A band-filling lower bound for the infinite-U Hubbard model on the two-leg ladder with flux π at n = 1/3

Spin-½ electrons move on an infinite one-dimensional lattice with sites A and B in each cell, and the operators c are projected so that no site is doubly occupied. Each cell's bonds, with the far end's cell offset in brackets, are of two types:
  α: A–A(1), with t = 1; B–B(1), with t = −1
  β (rungs): A–B, with t = 0.5
Each site has three bonds.

  H = −Σ_bonds t T_ij,

with T_ij = Σ_σ (c†_iσ c_jσ + h.c.) and n_i = n_i↑ + n_i↓. There are n = 1/3 electrons per site, or 2/3 per cell, and e is the ground-state energy per site. How well does Pauli's principle for the projected operators bound e?

Bounds are rounded outwards (lower ones down, upper ones up). Gaps come from the printed numbers.

All sites are equivalent, so a ground state averaged over lattice symmetries and spin rotations has ⟨n_iσ⟩ = 1/6. The projected operators obey {c_iσ, c†_jσ} = δ_ij (1 − n_i,−σ), so a level ε of the hopping matrix holds at most 5/6 of an electron of each spin. For any μ,
  e ≥ (1/3)μ + 2 avg f(ε), with f = min(0, τ) and τ = (5/6)(ε − μ),
where avg is the mean over the levels.

At wave number k the levels solve ε² − 2.25 − 2 cos 2k = 0. Let w sum the products of t over the walks of j steps from A to each site. By j:
    1: 1 on A(−1), A(1); 0.5 on B. Σw² = 2.25.
    2: 2.25 on A; 1 on A(−2), A(2). Σw² = 7.0625.
    3: 3.25 on A(−1), A(1); 1.125 on B; 1 on A(−3), A(3); 0.5 on B(−2), B(2). Σw² = 24.890625.
    4: 7.0625 on A; 4.5 on A(−2), A(2); 1 on A(−4), A(4). Σw² = 23649/256.
    5: 11.5625 on A(−1), A(1); 5.5 on A(−3), A(3); 3.53125 on B; 2.25 on B(−2), B(2); 1 on A(−5), A(5); 0.5 on B(−4), B(4). Σw² ≈ 352.98.
The moment M_j = avg ε^j is (−1)^j w at the start, and M_2j = Σw². So M_2 = 2.25, M_4 = 7.0625, M_6 = 24.890625 and M_8 = 23649/256, and odd ones vanish. Numbers marked ≈ are rounded from exact fractions, which the later steps use.

A site's |t| add up to 2.5, so x = ε/2.5 lies in [−1, 1], and any polynomial p(x) ≤ f there gives a bound. It suffices that p ≤ 0 and p ≤ τ, which exact root isolation confirms. The mean of x^j is M_j/2.5^j, shown rounded where it is long.
  μ = −2.5: τ = (5/6)ε + 25/12, p = −0.001, and −5/6 + 2(−0.001) gives e ≥ −0.8354.
  μ = −1.6: τ = (5/6)ε + 4/3, p = −0.66x⁴ + 0.466x³ + 0.191x² − 0.097x − 0.029, and −8/15 + 2(−0.029 + 0.191 × 0.36 − 0.66 × 0.1808) gives e ≥ −0.6925.
  μ = −1.7: τ = (5/6)ε + 17/12, p = −0.718x⁶ + 0.851x⁵ + 0.109x⁴ − 0.356x³ + 0.039x² + 0.036x − 0.008, and −17/30 + 2(−0.008 + 0.039 × 0.36 + 0.109 × 0.1808 − 0.718 × 0.10195) gives e ≥ −0.6616.
For the last, with each entry rounded from its exact value:
ε | τ | f | p
−2.5 | −0.667 | −0.667 | −1.109
−1.875 | −0.146 | −0.146 | −0.158
−1.25 | 0.375 | 0 | −0.003
−0.625 | 0.896 | 0 | −0.010
0 | 1.417 | 0 | −0.008
0.625 | 1.938 | 0 | −0.001
1.25 | 2.458 | 0 | −0.003
1.875 | 2.979 | 0 | −0.001
2.5 | 3.500 | 0 | −0.047

Upper bounds come from trial states. Uncorrelated sites, filled at random, have energy 0. A Fermi sea with one fixed spin direction on each site (a net spin of 0.17 per site) gives e ≤ −0.5768. Matrix-product states of bond dimension 16, 40 and 100 give e ≤ −0.5740, −0.5762 and −0.5767, the last with Sᶻ = 1/3 per cell. A gap is the distance from a lower bound to −0.5768, relative to the energy 0.5768 gained over the uncorrelated sites.

Higher degrees use longer walks:
highest degree allowed | μ | lower bound | gap | seconds
2 | −2.5 | −0.8354 | 45% | 0.1
4 | −1.6 | −0.6925 | 20% | 0.1
6 | −1.7 | −0.6616 | 15% | 0.1
8 | −1.77 | −0.6560 | 14% | 0.2
12 | −1.7 | −0.6535 | 13% | 0.2
16 | −1.7 | −0.6487 | 12% | 0.2
24 | −1.7 | −0.6475 | 12% | 0.6

Without the projection, the degree-24 bound on the free band is −0.6599, a gap of 14%.

Anderson's bound instead spreads one cell of H − μN over equivalent terms of an operator h on the sites A0 B0 A1 B1 A2 B2, numbered from 1, and takes its lowest level over all particle numbers. Symmetries may change signs of c, so within a type a hopping on a bond of opposite t counts with a minus sign. Sites are named by position, so B1 is site B of cell 1. The best weights, at μ = −1, round to
  h = −(T_13 + T_35)/2 + (T_24 + T_46)/2 − 0.32(T_12 + T_56)/2 − 0.18 T_34 + 0.33(n_1 + n_5)/2 + 0.33(n_2 + n_6)/2 + 0.67 n_3 + 0.67 n_4.
With 0, 1, 2, … electrons the lowest levels are about 0.00, −0.40, −0.701, −0.696, −0.38, 0.68, 2.00. The proved minimum gives e ≥ [−0.7007 − 1 × 2/3]/2 ≥ −0.6837. A separate certificate, not shown, has less rounded coefficients, and its own minimum over all particle numbers gives −0.6836.
Below, n varies, and new upper bounds are from mean-field states.
n | no projection | degree 24 | cluster | upper bound
1/8 | −0.2567 | −0.2565 | −0.2577 | −0.2515
1/4 | −0.5047 | −0.5007 | −0.5154 | −0.4673
1/3 | −0.6599 | −0.6475 | −0.6836 | −0.5768
1/2 | −0.9371 | −0.8673 | −0.7616 | −0.7014
3/4 | −1.2416 | −0.8026 | −0.5604 | −0.4673
7/8 | −1.3367 | −0.4784 | −0.3046 | −0.2515
The cluster beats the degree-24 bound at n = 1/2, 3/4 and 7/8.

Result: −0.6475 ≤ e ≤ −0.5768, a gap of 12%. The lower bound comes from band filling at degree 24, by a separate certificate that is not shown.